A one-dimensional cluster A₂B₂ with contact forces

The real line holds two bosons A of mass 1 and two bosons B of mass 1. H = Σpᵢ²/2mᵢ + Σgᵢⱼδ(xᵢ − xⱼ) over six pairs (ħ = 1), where g(AA) = −2, g(AB) = −3 and g(BB) = −1. Is A₂B₂ stable, and where is the bottom E of its spectrum?

Decimal bounds, including those on the margin of stability, are rounded outwards (lower ones down, upper ones up). Percentages come from the printed bounds.

A pair of reduced mass μ has the cusp exp(−κ|x|), with κ = −μg: κ(AA) = 2 × 1/2 = 1, κ(AB) = 3 × 1/2 = 3/2 and κ(BB) = 1 × 1/2 = 1/2. So A₂ is bound at −½ × 1 × 2 = −1, AB is bound at −½ × 3/2 × 3 = −9/4 and B₂ is bound at −½ × 1/2 × 1 = −1/4.

Hall–Post: the internal kinetic energy is the sum of the pairs' relative ones with weights (mᵢ + mⱼ)/4, and each weight divides that pair's energy. That gives E ≥ −1/(1/2) − 4 × (9/4)/(1/2) − (1/4)/(1/2) = −41/2 = −20.5000.

Barta: E is at least the least Hψ/ψ of any positive ψ. The product ψ of the six cusps cancels every δ, and decays in each gap at the rate a = Σκ of the pairs spanning it. With vᵢ = −∂ᵢ ln ψ/mᵢ, the four orderings up to reflection have
ordering | a | v | Hψ/ψ = −Σ½mv² | probability
AABB | 4, 6, 7/2 | −4, −2, 5/2, 7/2 | −8 − 2 − 25/8 − 49/8 = −77/4 | 28/103
ABAB | 4, 9/2, 7/2 | −4, −1/2, 1, 7/2 | −8 − 1/8 − 1/2 − 49/8 = −59/4 | 112/309
ABBA | 4, 9/2, 4 | −4, −1/2, 1/2, 4 | −8 − 1/8 − 1/8 − 8 = −65/4 | 49/309
BAAB | 7/2, 9/2, 7/2 | −7/2, −1, 1, 7/2 | −49/8 − 1/2 − 1/2 − 49/8 = −53/4 | 64/309
The least value, in AABB, proves E ≥ −77/4 = −19.2500. The probabilities go as 1/Πa, halved for ABBA and BAAB with no separate mirror image, and averaging gives E ≤ −6551/412 ≤ −15.9004.

The v need not be a gradient. Squaring ∂ᵢ + mᵢvᵢ proves E ≥ −max Σ½mv² whenever the separation speeds of two neighbours, before and after their exchange, add up to at least −2g: 4 for AA, 6 for AB and 2 for BB. The optimum rounds to this, with v reversed and negated in mirror images.
ordering | v | Σ½mv²
AABB | −3.72, −1.72, 2.21, 3.21 | 15.9925
ABAB | −4.02, −0.89, 1.18, 3.71 | 16.0545
ABBA | −3.97, −0.5, 0.5, 3.97 | 16.0109
BAAB | −3.87, −1, 1, 3.87 | 15.9769
In ABAB, for instance, AB has 3.13 + 2.87 = 6 with BAAB, BA has 2.07 + 3.93 = 6 with AABB and AB has 2.53 + 3.47 = 6 with ABBA. Hence E ≥ −16.0545.

For an upper bound, let the rate in a gap depend freely on the two groups that it separates: a = 3.9 for A–AB₂, 3.6 for B–A₂B, 5.7 for A₂–B₂ and 4.7 for AB–AB.
ordering | probability | v | Σ½mv² | contacts Σga
AABB | 0.2916 | −3.9, −1.8, 2.1, 3.6 | 17.91 | −7.8 − 17.1 − 3.6 = −28.5
ABAB | 0.3536 | −3.9, −0.8, 1.1, 3.6 | 15.01 | −11.7 − 14.1 − 10.8 = −36.6
ABBA | 0.1632 | −3.9, −0.8, 0.8, 3.9 | 15.85 | −11.7 − 4.7 − 11.7 = −28.1
BAAB | 0.1916 | −3.6, −1.1, 1.1, 3.6 | 14.17 | −10.8 − 9.4 − 10.8 = −31
The unrounded entries give E ≤ −15.9462, and sums of 3, 8 and 24 such functions, with identical particles told apart and then symmetrized, give −15.9624, −15.9739 and −15.9772 (1.2 s).

Against E ≤ −15.9772, relative gaps are 28% for Hall–Post, 20% for Barta and 0.23% for the unrounded v, whose bound is −16.0142 (10 ms). Uncertified, the optimum's multipliers (and the trial state) give probability 0.347 (0.356) to ABAB, 0.312 (0.299) to AABB and 0.179 (0.186) to BAAB, the trial state's three likeliest orderings, while ⟨δ⟩ is 2.03 (2.04) for AA, 2.19 (2.18) for AB and 1.73 (1.77) for BB.

The same bound on the fragments gives thresholds of at least −7.2074 for B + A₂B, at least −5.8196 for A + AB₂, −9/2 for AB + AB and −5/4 for A₂ + B₂. So A₂B₂ is stable, by at least 8.7698, or about 55% of |E|.